H₄³⁺ as a zigzag: a lower bound from the local energy, built term by term

An electron moves around these fixed nuclei, with positions (x, y, z) in bohr:
  1: charge 1 at (3.5, 1.2, 0)
  2: charge 1 at (1.4, −0.7, 0)
  3: charge 1 at (−1.4, 0.7, 0)
  4: charge 1 at (−3.5, −1.2, 0)
E is the ground-state energy. In atomic units, without the constant repulsion between the nuclei, H = −∇²/2 + V, where V is the sum over the nuclei of −(charge)/(distance from the nucleus). Write Δ for ∇².
A variational calculation with many Gaussians gives E ≈ −1.4629 (computed). The task is to prove a lower bound without a basis set.

Terms that are alike share a coefficient, and are written as sums:
  Σ is over all the nuclei
  Σ_A is over nuclei 1 and 4
  Σ_B is over nuclei 2 and 3
  Σ_K is over the pairs (1, 2) and (4, 3), 2.8 apart
  Σ_L is over the pair (2, 3), 3.1 apart
Inside a sum, a is the electron's distance from the first nucleus and b from the second. So |∇a| = 1 and Δa = 2/a, and c = ∇a·∇b is the cosine of the angle between the directions to the two nuclei. Also r² = x² + y² + z².

The local energy of φ = exp(−S) is
  W = Hφ/φ = V + ΔS/2 − |∇S|²/2.
For any state ψ, integration by parts gives ⟨ψ|H − W|ψ⟩ = ∫|∇ψ − ψ∇φ/φ|²/2 ≥ 0, so E ≥ inf W (Barta's inequality). Here S must be finite inside the region. It may have cusps, but no kink across a surface, which would add a delta function to W. W is concave in the coefficients of S, so optimizing them is a convex problem with one constraint for each configuration, and only a few constraints are active. Adding a multiple of f to S changes W at the rate Δf/2 − ∇S·∇f. It can raise the best bound by at most its coefficient times the sum of these rates, weighted by the active constraints' Lagrange multipliers. Limits are for ε → 0⁺. Where W diverges, the constraint is that its leading coefficient is not negative, and the rates are those of that coefficient. The rates use the printed coefficients. Multipliers and optimized values are only computed. The multipliers add up to 1, apart from those where W diverges, and negligible ones are left out. “Proved” means that W ≥ the bound was verified for all configurations by interval arithmetic on boxes, with 1/r as a coordinate far away, and with each pole bounded through its coefficient. Proved bounds are rounded down, and the gaps and their percentages come from the bounds and E as printed.

Start with S = α Σ_A(a) + β Σ_B(a), a product of orbitals on all the nuclei. W's poles at the nuclei must not be negative, so α ≥ 1 and β ≥ 1. But far away all the ∇a are parallel, so |∇S|² tends to at least 16, and the best bound is only −8. S needs each cusp only near its own nucleus.

Each new term comes from a scan of simple ones, with additive constants sized from the variational calculation. Every candidate in turn is added, with all the coefficients roughly optimized, and one is picked by how close its bound comes to the computed E, with a penalty for a long formula. The other candidates shown are sampled afterwards, favouring those that gain, but leaving out any that beat it or nearly tie. Pairs of the candidates shown are tried too, though some may be skipped. A pair is kept only if it looks clearly better than those tried that include the term picked and have no tiny coefficient. The search also tries dropping a term that it added earlier. These tries are reported only when they are adopted.

Round 1. About 150 candidates are tried for a term γf, including these:
  f = ln(Σ(1/(5 + a)²)), for which, with m for the sum, ∇m = Σ((−2/(5 + a)³)∇a), Δm = Σ(6/(5 + a)⁴ − 4/(a(5 + a)³)) and Δf = Δm/m − |∇m|²/m².
  f = ln(0.5 Σ_A(exp(−0.8a)) + Σ_B(exp(−0.8a))).
  f = Σ_K(ln(a² + b²)), Δf = Σ_K(12/(a² + b²) − 4a²/(a² + b²)² − 4b²/(a² + b²)² − 8abc/(a² + b²)²).
  f = ln(0.5 Σ_A(exp(−1.2a)) + Σ_B(exp(−1.2a))).
  f = Σ_A(ln(5 + a²)), Δf = Σ_A(6/(5 + a²) − 4a²/(5 + a²)²).
With all the coefficients optimized again:
  f | best γ | bound
  ln(Σ(1/(5 + a)²)) | −6.8 | −1.661
  ln(0.5 Σ_A(exp(−0.8a)) + Σ_B(exp(−0.8a))) | −1.4 | −1.498
  Σ_K(ln(a² + b²)) | no gain (meaning under about 1% of what is left to gain)
  ln(0.5 Σ_A(exp(−1.2a)) + Σ_B(exp(−1.2a))) | −0.79 | −1.579
  Σ_A(ln(5 + a²)) | no gain
Keep ln(0.5 Σ_A(exp(−0.8a)) + Σ_B(exp(−0.8a))), so that S = α Σ_A(a) + β Σ_B(a) + γ ln(0.5 Σ_A(exp(−0.8a)) + Σ_B(exp(−0.8a))).
With γ = −1.43, β = 0.02 and α = 0.13, E ≥ −1.499 is proved, which leaves a gap of 0.036 to the computed E.
At the optimum, the active constraints are:
  (1) (1.04, 0.43, 0.61), 1.3 from nucleus 2: multiplier 0.6
  (2) (−1.84, 1.19, 0), 0.66 from nucleus 3: multiplier 0.4

Round 2. About 140 candidates are tried for a term δf, including these:
  f = Σ_K(1/(a² + b²)), Δf = Σ_K(−12/(a² + b²)² + 8a²/(a² + b²)³ + 8b²/(a² + b²)³ + 16abc/(a² + b²)³).
  f = ln(2 Σ_A(exp(−1.2a)) + Σ_B(exp(−1.2a))).
  f = Σ_L((a − b)²), Δf = Σ_L(12 − 4a/b − 4b/a − 4c).
  f = x²y²/(5 + r²)³, Δf = 2x²/(5 + r²)³ + 2y²/(5 + r²)³ − 66x²y²/(5 + r²)⁴ + 48r²x²y²/(5 + r²)⁵.
  f = y²/(5 + r²), Δf = 2/(5 + r²) − 14y²/(5 + r²)² + 8r²y²/(5 + r²)³.
  f = ln(Σ(exp(−a))), for which, with m for the sum, ∇m = Σ((−exp(−a))∇a), Δm = Σ((1 − 2/a) exp(−a)) and Δf = Δm/m − |∇m|²/m².
With all the coefficients optimized again:
  f | rates at (1), (2) | weighted sum | best δ | bound
  Σ_K(1/(a² + b²)) | 0.0041, 0.036 | 0.017 | 0.18 | −1.496
  ln(2 Σ_A(exp(−1.2a)) + Σ_B(exp(−1.2a))) | 0.24, −0.15 | 0.084 | 0.13 | −1.490
  Σ_L((a − b)²) | 3.2, −7.2 | −0.96 | −0.0018 | −1.497
  x²y²/(5 + r²)³ | 0.000065, −0.010 | −0.0040 | −1.2 | −1.496
  y²/(5 + r²) | 0.056, −0.13 | −0.018 | no gain
  ln(Σ(exp(−a))) | 0.15, −0.14 | 0.034 | 0.32 | −1.492
Keep ln(2 Σ_A(exp(−1.2a)) + Σ_B(exp(−1.2a))), so that S = α Σ_A(a) + β Σ_B(a) + γ ln(0.5 Σ_A(exp(−0.8a)) + Σ_B(exp(−0.8a))) + δ ln(2 Σ_A(exp(−1.2a)) + Σ_B(exp(−1.2a))).
With δ = 0.13, γ = −1.66, β = −0.003 and α = 0.14, E ≥ −1.491 is proved, which leaves a gap of 0.028.
At the optimum, the active constraints are:
  (1) (−1, −0.2, 0.8), 1.3 from nucleus 3: multiplier 0.43
  (2) (1.62, −1.23, 0), 0.57 from nucleus 2: multiplier 0.34
  (3) (−1.8, −1, 0.7), 1.8 from nucleus 4: multiplier 0.23

Round 3. About 130 candidates are tried for a term ηf, including these:
  f = Σ_K(ab/(0.5 + a + b)), Δf = Σ_K(2a/(b(0.5 + a + b)) + 2b/(a(0.5 + a + b)) + 2c/(0.5 + a + b) − 2a(2 + c)/(0.5 + a + b)² − 2b(2 + c)/(0.5 + a + b)² + 4ab(1 + c)/(0.5 + a + b)³).
  f = x²y²/(5 + r²)³.
  f = Σ_L(1/(5 + ab)), Δf = Σ_L(−2a/(b(5 + ab)²) − 2b/(a(5 + ab)²) − 2c/(5 + ab)² + 2a²/(5 + ab)³ + 2b²/(5 + ab)³ + 4abc/(5 + ab)³).
  f = Σ_K(1/(a + b)), Δf = Σ_K(−2/(a(a + b)²) − 2/(b(a + b)²) + 4(1 + c)/(a + b)³).
  f = Σ_L(1/(2 + ab)), Δf = Σ_L(−2a/(b(2 + ab)²) − 2b/(a(2 + ab)²) − 2c/(2 + ab)² + 2a²/(2 + ab)³ + 2b²/(2 + ab)³ + 4abc/(2 + ab)³).
  f = Σ_L(ab/(5 + a + b)), Δf = Σ_L(2a/(b(5 + a + b)) + 2b/(a(5 + a + b)) + 2c/(5 + a + b) − 2a(2 + c)/(5 + a + b)² − 2b(2 + c)/(5 + a + b)² + 4ab(1 + c)/(5 + a + b)³).
With all the coefficients optimized again:
  f | rates at (1), (2), (3) | weighted sum | best η | bound
  Σ_K(ab/(0.5 + a + b)) | 0.054, −0.12, −0.087 | −0.038 | −0.045 | −1.4886
  x²y²/(5 + r²)³ | 0.0024, −0.012, −0.0055 | −0.0043 | −0.33 | −1.4891
  Σ_L(1/(5 + ab)) | 0.0083, 0.0025, 0.016 | 0.0081 | 0.18 | −1.4889
  Σ_K(1/(a + b)) | 0.019, 0.063, 0.019 | 0.034 | 0.22 | −1.4839
  Σ_L(1/(2 + ab)) | 0.037, 0.11, 0.040 | 0.063 | 0.023 | −1.4886
  Σ_L(ab/(5 + a + b)) | −0.017, 0.17, −0.076 | 0.033 | 0.017 | −1.4896
Keep Σ_K(1/(a + b)), so that S = α Σ_A(a) + β Σ_B(a) + γ ln(0.5 Σ_A(exp(−0.8a)) + Σ_B(exp(−0.8a))) + δ ln(2 Σ_A(exp(−1.2a)) + Σ_B(exp(−1.2a))) + η Σ_K(1/(a + b)).
With η = 0.2, δ = 0.13, γ = −1.68, β = −0.007 and α = 0.158, E ≥ −1.485 is proved, which leaves a gap of 0.022.

So far, S = 0.158 Σ_A(a) − 0.007 Σ_B(a) − 1.68 ln(0.5 Σ_A(exp(−0.8a)) + Σ_B(exp(−0.8a))) + 0.13 ln(2 Σ_A(exp(−1.2a)) + Σ_B(exp(−1.2a))) + 0.2 Σ_K(1/(a + b))
gives E ≥ −1.485. The gap is 1.5% of the binding energy, −E.

The search went further. Those steps are left out, as each gained little or was not proved, but they did lead to a better bound. The best one proved is E ≥ −1.4797, which leaves a gap of 0.017, and comes from
  S = 0.101 Σ_A(a) − 0.02 Σ_B(a) − 1.664 ln(0.5 Σ_A(exp(−0.8a)) + Σ_B(exp(−0.8a))) + 0.12 ln(2 Σ_A(exp(−1.2a)) + Σ_B(exp(−1.2a))) + 0.2 Σ_K(1/(a + b)) + 0.1 Σ_A(√(5 + a²)) − 0.0001 Σ_L((a − b)⁴).